Lowest energy at 5 flux quanta per cell in a square lattice with plane group p4

A spinless charge in the infinite plane has H = (−i∇ − A)² + V, with

V = −0.2 C₁ + 0.05 C₂ + 0.05 C₃
C₁ = cos x + cos y
C₂ = cos 2x + cos 2y
C₃ = cos(2x − y) + cos(x + 2y)

Lengths are in units of a/2π and energies of (2πħ/a)²/2m, for a square of side a. Reciprocal vectors G = (h, j) have integer entries, and |G|² = h² + j². The field B = curl A is uniform, and B times the cell's area is 2π × 5. Bound the bottom E₀ of the spectrum.

Bounds are rounded outwards (lower ones down, upper ones up) unless marked ≈, and the factors exp(−X/2) and √(1 − exp(−X)) below are rounded up. Percentages come from the printed numbers.

The cell's area is 4π², so B ≈ 0.7957747, and without V the Landau levels are (2n + 1)B. Term by term V ≥ −(0.2×2 + 0.05×2 + 0.05×2) = −0.6, and subdividing the cell proves V ≥ v = −0.305. Hence E₀ ≥ B + v ≥ 0.490. By the diamagnetic inequality, E₀ is also at least its value with no field, which plane waves put above −0.040. To mix the two, let K = (−i∇ − A)² ≥ B and write H = 0.9K + (0.1K + V). The bracket is at least the bottom of −0.1∇² + V, which plane waves put above −0.179. So E₀ ≥ 0.9B − 0.179 ≥ 0.537, better than either.

Let P project on the lowest Landau level. It turns a wave exp(iG·r) into exp(−X/2) times a unitary, with X = |G|²/2B. These are the waves of V and V²:

wave | G² | sum of coefficients' sizes ≤ | X | exp(−X/2) ≤
C₁ | 1 | 2 | 0.6283 | 0.731
C₂ | 4 | 2 | 2.513 | 0.285
C₃ | 5 | 2 | 3.142 | 0.208
C₄ = cos x cos y | 2 | 1 | 1.257 | 0.534
C₅ = cos(2x + y) + cos(x − 2y) | 5 | 2 | 3.142 | 0.208
C₆ = cos 2x cos 2y | 8 | 1 | 5.0265 | 0.082
C₇ = cos 3x + cos 3y | 9 | 2 | 5.65 | 0.060
C₈ = cos(3x + y) + cos(x − 3y) | 10 | 2 | 6.28 | 0.044
C₉ = cos(3x − y) + cos(x + 3y) | 10 | 2 | 6.28 | 0.044
C₁₀ = cos(3x + 2y) + cos(2x − 3y) | 13 | 2 | 8.17 | 0.017
C₁₁ = cos 4x + cos 4y | 16 | 2 | 10.1 | 0.007
C₁₂ = cos(4x − y) + cos(x + 4y) | 17 | 2 | 10.7 | 0.005
C₁₃ = cos(4x − 2y) + cos(2x + 4y) | 20 | 2 | 12.6 | 0.002

So ‖PVP‖ ≤ 0.4×0.731 + 0.1×0.285 + 0.1×0.208 = 0.3417. Each wave leaks out of the level with amplitude √(1 − exp(−X)), so the squared coupling to higher levels is at most (0.4×0.684 + 0.1×0.959 + 0.1×0.979)² ≤ 0.219. It's also at most ‖PV²P‖, and
V² = 0.045 − 0.0075 C₁ + 0.01 C₂ − 0.01 C₃ + 0.06 C₄ − 0.0075 C₅ − 0.015 C₆ − 0.01 C₇ + 0.0025 C₈ − 0.01 C₉ + 0.0025 C₁₀ + 0.00125 C₁₁ + 0.0025 C₁₂ + 0.00125 C₁₃
makes that at most 0.045 + 0.015×0.731 + 0.02×0.285 + 0.02×0.208 + 0.06×0.534 + 0.015×0.208 + 0.015×0.082 + 0.02×0.06 + 0.005×0.044 + 0.02×0.044 + 0.005×0.017 + 0.0025×0.007 + 0.005×0.005 + 0.0025×0.002 ≤ 0.105. The two blocks of H are at least B − 0.3417 ≥ 0.4540 and 3B + v ≥ 2.0823. The 2×2 matrix with that diagonal and squared coupling 0.105 gives E₀ ≥ 0.391, which is no improvement. From above, the level's Gaussian state damps each wave by exp(−X). Centred at (0, 0)π, where C₁ ≈ 2.00, C₂ ≈ 2.00 and C₃ ≈ 2.00, it gives E₀ ≤ 0.595.

The unitaries for (1, 0) and (0, 1) commute up to exp(±2πi × 1/5), so they reduce to 5×5 clock and shift matrices, times phases exp(iθ₁) and exp(iθ₂). Now let P keep N levels. At each θ, Ritz's method gives an upper bound. Any E < (2N + 1)B + v is a lower one if no eigenvalue falls below it on subtracting [PV²P − (PVP)²]/[(2N + 1)B + v − E] (Schur). The best state's energy is stationary in θ, so a grid of half-spacing δ misses it by at most ½Σ|V(G)|(|h| + |j|)²δ² ≈ 0.850δ², an allowance that the lower bounds include.

N | (2N + 1)B + v | E₀ ≥ | E₀ ≤ | width/(B − E₀) | allowance for θ | time
1 | 2.08 | 0.5846 | 0.5933 | 4.2% | 0.00012 | 1.9 s
2 | 3.67 | 0.58703 | 0.58802 | 0.48% | 1.3×10⁻⁵ | 2.6 s
4 | 6.86 | 0.58748 | 0.58786 | 0.18% | 1.3×10⁻⁵ | 4.1 s
8 | 13.22 | 0.587522 | 0.587540 | 0.0086% | 1.3×10⁻⁵ | 5.2 s
20 | 32.32 | 0.587522 | 0.587536 | 0.0067% | 1.3×10⁻⁵ | 33 s

So 0.587522 ≤ E₀ ≤ 0.587536, and the lattice lowers the energy by between 0.208238 and 0.208253. The lowest level's upper bound alone finds 97% of the proved 0.208238. At other fields:

flux quanta | B | E₀ | B − E₀
0 | 0 | [−0.040, −0.039] | [0.039, 0.040]
3 | 0.4775 | [0.309, 0.310] | [0.167, 0.169]
5 | 0.7957747 | [0.587522, 0.587536] | [0.208238, 0.208253]
10 | 1.5915 | [1.347, 1.348] | [0.243, 0.245]